Limits on short-range order in an alloy on the pyrochlore lattice

The infinite pyrochlore lattice has sites (0,0,0), (1,1,0), (1,0,1), (0,1,1), repeated with periods (2,2,0), (2,0,2) and (0,2,2), with metric R² = x² + y² + z². A fraction θ of the sites hold solute atoms (n = 1), and the rest host atoms (n = 0). Each symmetry class of pairs has a mean P = ⟨nᵢnⱼ⟩ and a Warren–Cowley parameter α = (P − θ²)/(θ − θ²).

class | R² | example | pairs per site
1 | 2 | (0,0,0) to (1,1,0) | 3
3 | 8 | (0,0,0) to (−2,2,0), no site at its midpoint | 3
3′ | 8 | (0,0,0) to (2,2,0), a site at its midpoint | 3
4 | 10 | (0,0,0) to (−3,1,0) | 6

Bound α₄ from both sides, over all arrangements with (θ, α₁, α₃, α₃′) = (1/2, −0.3, −0.05, −0.2) or (1/5, 0.6, 0.05, 0.25).

An inequality that holds in every state of a small cluster can be averaged over all the cluster's symmetry images. That makes it a linear constraint on the moments (θ, P₁, P₃, P₃′, P₄) in any configuration, periodic or not. Below, a, b, c, … are the values on a cluster's sites, in order, and brackets give the classes of their pairs. Coexisting domains of periodic structures attain any weighted mean of their moments.

For (1/2, −0.3, −0.05, −0.2), P = (1 + α)/4.
On the equilateral triangle a (0,0,0), b (1,1,0), c (1,0,1) [all pairs in class 1], the integer N = a+b+c has ⟨N⟩ = 3θ and ⟨N²⟩ = 3θ + 6P₁, so (N−1)(N−2) ≥ 0 gives L₁ = 1 − 3θ + 3P₁ ≥ 0.
P₁ = (3θ + L₁ − 1)/3 ≥ 1/6, so α₁ ≥ −1/3. Let I be solute atoms only where y ≡ 0 mod 2 (4-site cell, space group Imma), with moments (1/2, 1/6, 1/2, 1/2, 1/6). Pure I attains it.
On (0,0,0), (1,1,0) [in class 1], L₂ = ⟨b(1−a)⟩ = θ − P₁ ≥ 0.
P₁ = θ − L₂ ≤ 1/2, so α₁ ≤ 1. Let II be the pure host, with moments (0, 0, 0, 0, 0). Let III be the pure solute, with moments (1, 1, 1, 1, 1). The mixture (1/2) II + (1/2) III attains it.

Now fix α₁ = −0.3, so that P₁ = 7/40.
On the equilateral triangle a (0,0,0), b (−2,2,0), c (−2,0,2) [all pairs in class 3], (a+b+c−1)(a+b+c−2) ≥ 0 gives L₃ = 1 − 3θ + 3P₃ ≥ 0.
P₃ = (3θ + L₃ − 1)/3 ≥ 1/6, so α₃ ≥ −1/3. Let IV be solute atoms only where 2x + y ≡ 0, 1 mod 4 (8-site cell, space group P4₃22), with moments (1/2, 1/6, 1/6, 1/6, 1/6). Let V be solute atoms only at (0,0,0), (1,1,0), (1,5,0), (1,0,1), (0,1,1), (0,2,2), (1,2,3), (0,3,3), with periods (2,0,2), (2,4,−2), (−2,4,2) (16-site cell, space group P2/m), with moments (1/2, 3/8, 1/6, 7/24, 1/8). The mixture (24/25) IV + (1/25) V attains it.
On (0,0,0), (−2,2,0) [in class 3], L₄ = ⟨b(1−a)⟩ = θ − P₃ ≥ 0.
P₃ = θ − L₄ ≤ 1/2, so α₃ ≤ 1. Let VI be solute atoms only at (1,1,0), (1,0,1), (1,4,1), with periods (2,0,2), (0,2,2), (2,2,−4) (8-site cell, space group C2/m), with moments (3/8, 1/12, 3/8, 1/4, 1/12). The mixture (1/15) VI + (11/12) I + (1/60) III attains it.

Now fix α₃ = −0.05, so that P₁ = 7/40 and P₃ = 19/80.
On (0,0,0), (1,1,0), (2,2,0) [ab, bc in class 1; ac in 3′], (a+b+c−1)(a+b+c−2) ≥ 0 gives L₅ = 1 − 3θ + 2P₁ + P₃′ ≥ 0.
P₃′ = 3θ + L₅ − 1 − 2P₁ ≥ 3/20, so α₃′ ≥ −2/5. Let VII be solute atoms only at (1,1,−4), (0,1,−3), (1,−1,−2), (3,1,−2), (1,3,−2), (1,−2,−1), (4,−1,−1), (3,0,−1), (−2,1,−1), (1,2,−1), (4,3,−1), (3,4,−1), (2,−2,0), (−1,−1,0), (−4,0,0), (0,0,0), (−3,1,0), (5,1,0), (2,2,0), (−1,3,0), (0,4,0), (1,−4,1), (0,−3,1), (−2,−1,1), (2,−1,1), (5,0,1), (0,1,1), (−1,2,1), (2,3,1), (0,5,1), (0,−2,2), (1,−1,2), (−2,0,2), (3,1,2), (4,2,2), (−3,3,2), (1,3,2), (−2,4,2), (2,−3,3), (−1,0,3), (2,1,3), (5,2,3), (0,3,3), (−1,4,3), (3,4,3), (2,5,3), (−1,−1,4), (3,−1,4), (4,0,4), (−2,2,4), (2,2,4), (3,3,4), (1,0,5), (0,1,5), with periods (6,6,0), (6,0,6), (0,6,6) (108-site cell, space group I2₁2₁2₁), with moments (1/2, 1/6, 37/162, 29/162, 13/54). Let VIII be solute atoms only at (0,0,0), (−2,2,0), (3,3,0), (1,0,1), (0,1,1), (3,2,1), (2,3,1), (0,−2,2), (1,−1,2), (−2,0,2), (−1,1,2), (0,−1,3), (−1,0,3), (2,1,3), (1,2,3), (1,1,4), with periods (4,4,0), (4,0,4), (0,4,4) (32-site cell, space group F-43m), with moments (1/2, 1/4, 1/2, 0, 1/4). The mixture (117/400) IV + (243/400) VII + (1/10) VIII only reaches −37/100.
On (0,0,0), (2,2,0), (2,0,2) [bc in 3; ab, ac in 3′], (b+c−a)(b+c−a−1) ≥ 0 gives L₆ = θ + P₃ − 2P₃′ ≥ 0.
P₃′ = (θ + P₃ − L₆)/2 ≤ 59/160, so α₃′ ≤ 19/40. Let IX be solute atoms only at (0,0,0), (2,2,0), (1,5,0), (0,1,1), (3,2,1), (1,4,1), (1,3,2), (0,3,3), with periods (2,0,2), (2,4,−2), (−2,4,2) (16-site cell, space group C2/c), with moments (1/2, 1/6, 1/6, 1/3, 1/3). The mixture (1/80) II + (63/80) IX + (3/16) I + (1/80) III attains it.

Now fix α₃′ = −0.2, so that P₁ = 7/40, P₃ = 19/80 and P₃′ = 1/5.
On a (2,1,−1), b (1,2,−1), c (0,0,0), d (1,1,0), e (2,2,0), f (3,3,0), g (1,0,1), k (0,1,1), l (3,2,1), m (2,3,1), o (2,0,2), p (3,1,2), r (0,2,2), s (1,3,2), add these lines, whose means follow the arrows:
  o + p + r + s − 4(g + k + l + m) − 6(c + f) − 12(a + b + d + e) → −72θ
  4(ab + ad + ae + bd + be + de) + 3(go + kr + lp + ms) + 2(cd + cg + ck + dg + dk + ef + el + em + fl + fm) − 2(gk + lm + op + rs) → 48P₁
  −2(or + ps) − 4(gl + km) → −12P₃
  2(ak + am + bg + bl + ce + df) → 12P₃′
  4(gm + kl) + 3(gs + kp + lr + mo) + 2(os + pr) → 24P₄
  2(ac + af + ag + al + bc + bf + bk + bm + dl + dm + eg + ek) − 3(gp + gr + ko + ks + lo + ls + mp + mr) → 0, in a further class 2, with R² = 6
Over 2¹⁴ states the least sum is −24, so L₇ = 2 − 6θ + 4P₁ − P₃ + P₃′ + 2P₄ ≥ 0.
P₄ = (6θ + P₃ + L₇ − 2 − 4P₁ − P₃′)/2 ≥ 27/160, so α₄ ≥ −13/40. Let X be solute atoms only at (0,0,−4), (1,1,−4), (2,0,−2), (3,1,−2), (0,2,−2), (1,3,−2), (1,−2,−1), (4,−1,−1), (3,0,−1), (−2,1,−1), (0,3,−1), (−1,4,−1), (2,−2,0), (−1,−1,0), (0,0,0), (5,1,0), (−2,2,0), (3,3,0), (4,4,0), (1,5,0), (3,−2,1), (1,0,1), (5,0,1), (0,1,1), (3,2,1), (−2,3,1), (2,3,1), (0,5,1), (1,−1,2), (−1,1,2), (−4,2,2), (4,2,2), (−3,3,2), (2,4,2), (1,−2,3), (3,0,3), (−2,1,3), (2,1,3), (1,2,3), (5,2,3), (0,3,3), (2,5,3), (3,−1,4), (4,0,4), (−1,3,4), (0,4,4), (2,−1,5), (−1,2,5), with periods (6,6,0), (6,0,6), (0,6,6) (108-site cell, space group Fd-3m), with moments (4/9, 5/27, 8/27, 4/27, 1/9). Let XI be host atoms only at (0,0,−4), (1,1,−4), (2,0,−2), (3,1,−2), (0,2,−2), (1,3,−2), (1,−2,−1), (4,−1,−1), (3,0,−1), (−2,1,−1), (0,3,−1), (−1,4,−1), (2,−2,0), (−1,−1,0), (0,0,0), (5,1,0), (−2,2,0), (3,3,0), (4,4,0), (1,5,0), (3,−2,1), (1,0,1), (5,0,1), (0,1,1), (3,2,1), (−2,3,1), (2,3,1), (0,5,1), (1,−1,2), (−1,1,2), (−4,2,2), (4,2,2), (−3,3,2), (2,4,2), (1,−2,3), (3,0,3), (−2,1,3), (2,1,3), (1,2,3), (5,2,3), (0,3,3), (2,5,3), (3,−1,4), (4,0,4), (−1,3,4), (0,4,4), (2,−1,5), (−1,2,5), with periods (6,6,0), (6,0,6), (0,6,6) (108-site cell, space group Fd-3m), with moments (5/9, 8/27, 11/27, 7/27, 2/9). The mixture (27/1280) X + (123/160) IV + (81/640) I + (1/16) VIII + (27/1280) XI only reaches −5/16.
On a cluster of 13 sites, optimized weights (not listed), checked on all 2¹³ states, give L₈ = 3 − 8θ + 10P₁ − P₃ + 3P₃′ − 4P₄ ≥ 0.
P₄ = (3 − 8θ + 10P₁ − P₃ + 3P₃′ − L₈)/4 ≤ 89/320, so α₄ ≤ 9/80. Let XII be solute atoms only at (1,2,−1), (−1,−1,0), (0,0,0), (−2,2,0), (2,2,0), (−1,3,0), (1,5,0), (0,1,1), (2,3,1), (1,4,1), (2,0,2), (3,0,3), (1,2,3), (0,3,3), (1,1,4), (0,1,5), with periods (2,4,−2), (−2,4,2), (2,0,6) (32-site cell, space group C2/c), with moments (1/2, 1/6, 3/16, 1/4, 7/24). Let XIII be solute atoms only where 5x + z ≡ 0, 1, 2, 4, 7, 10 mod 12 (24-site cell, space group Pnna), with moments (1/2, 1/6, 5/18, 5/18, 1/4). The mixture (27/55) XII + (81/220) VII + (9/220) XIII + (1/10) VIII only reaches 3/44. These bounds on α₄ span 22% of a lone pair's range, −1 to 1.

For (1/5, 0.6, 0.05, 0.25), P = (1 + 4α)/25, so P₁ = 17/125, P₃ = 6/125 and P₃′ = 2/25.
On a (3,−1,0), b (0,0,0), c (1,1,0), d (2,2,0) [bc, cd in 1; ac in 3; bd in 3′; ab, ad in 4], N = a+b−c+d has ⟨N⟩ = 2θ and ⟨N²⟩ = 4θ − 4P₁ − 2P₃ + 2P₃′ + 4P₄, so N(N−1) ≥ 0 gives L₉ = θ − 2P₁ − P₃ + P₃′ + 2P₄ ≥ 0.
P₄ = (2P₁ + P₃ + L₉ − θ − P₃′)/2 ≥ 1/50, so α₄ ≥ −1/8. Let XIV be solute atoms only at (0,0,0), (1,1,0), (3,3,0), (1,0,1), (0,1,1), (0,2,2), (0,3,3), (1,0,5), with periods (2,−4,2), (4,4,0), (0,4,4) (32-site cell, space group P-1), with moments (1/4, 7/48, 0, 7/96, 0). Let XV be solute atoms only at (0,0,0), (1,1,0), (1,0,1), (0,1,1), (−1,1,2), (0,2,2), with periods (2,−2,0), (4,4,0), (2,0,6) (24-site cell, space group C2/m), with moments (1/4, 1/6, 1/18, 1/12, 1/36). Let XVI be solute atoms only at (0,−2,−2), (0,−1,−1), (−2,−2,0), (−1,−1,0), (0,0,0), (1,1,0), (3,−2,1), (2,−1,1), (1,0,1), (0,1,1), (1,−1,2), (2,0,2), (3,5,2), (1,−2,3), (3,0,3), (2,5,3), (0,4,4), (1,5,4), (1,4,5), (0,5,5), with periods (4,0,4), (4,0,−4), (0,8,0) (64-site cell, space group P-4m2), with moments (5/16, 7/32, 1/12, 1/8, 1/24). Let XVII be solute atoms only where x + y − z ≡ 0 mod 8 (8-site cell, space group R-3m), with moments (3/8, 1/4, 1/8, 1/4, 0). The mixture (443/1375) II + (96/1375) XIV + (228/1375) XV + (544/1375) XVI + (64/1375) XVII only reaches −13/110.
On a cluster of 16 sites, optimized weights (not listed), checked on all 2¹⁶ states, give L₁₀ = 71θ − 102P₁ + 80P₃ − 9P₃′ − 40P₄ ≥ 0.
P₄ = (71θ − 102P₁ + 80P₃ − 9P₃′ − L₁₀)/40 ≤ 431/5000, so α₄ ≤ 231/800. Let XVIII be solute atoms only at (0,0,0), (1,1,0), (1,0,1), (0,1,1), with periods (4,0,0), (0,4,0), (0,0,4) (16-site cell, space group P-43m), with moments (1/4, 1/8, 0, 0, 1/8). Let XIX be solute atoms only at (0,0,−4), (1,1,−4), (0,−1,−1), (−1,0,−1), (0,−4,0), (−1,−1,0), (−4,0,0), (0,0,0), (1,1,0), (2,2,0), (3,3,0), (1,−4,1), (1,0,1), (−4,1,1), (0,1,1), (4,1,1), (3,2,1), (2,3,1), (1,4,1), (2,0,2), (3,1,2), (−4,2,2), (0,2,2), (−3,3,2), (1,3,2), (2,−3,3), (3,0,3), (2,1,3), (−3,2,3), (1,2,3), (0,3,3), (1,1,4), with periods (8,2,2), (2,8,2), (2,2,8) (108-site cell, space group R-3m), with moments (8/27, 11/54, 7/108, 1/9, 5/54). Let XX be solute atoms only at (1,3,−2), (0,−1,−1), (1,2,−1), (0,0,0), (1,1,0), (1,0,1), (0,1,1), (1,−1,2), (0,2,2), (1,−2,3), (0,3,3), (0,4,4), with periods (4,0,0), (2,6,0), (2,0,6) (36-site cell, space group I4₁/amd), with moments (1/3, 5/27, 0, 1/9, 2/27). The mixture (47/125) II + (8/125) XVIII + (54/125) XIX + (27/250) XX + (1/50) III only reaches 9/40. These bounds on α₄ span 33% of a lone pair's range, −1/4 to 1.

The searches whose results were kept took 4 s.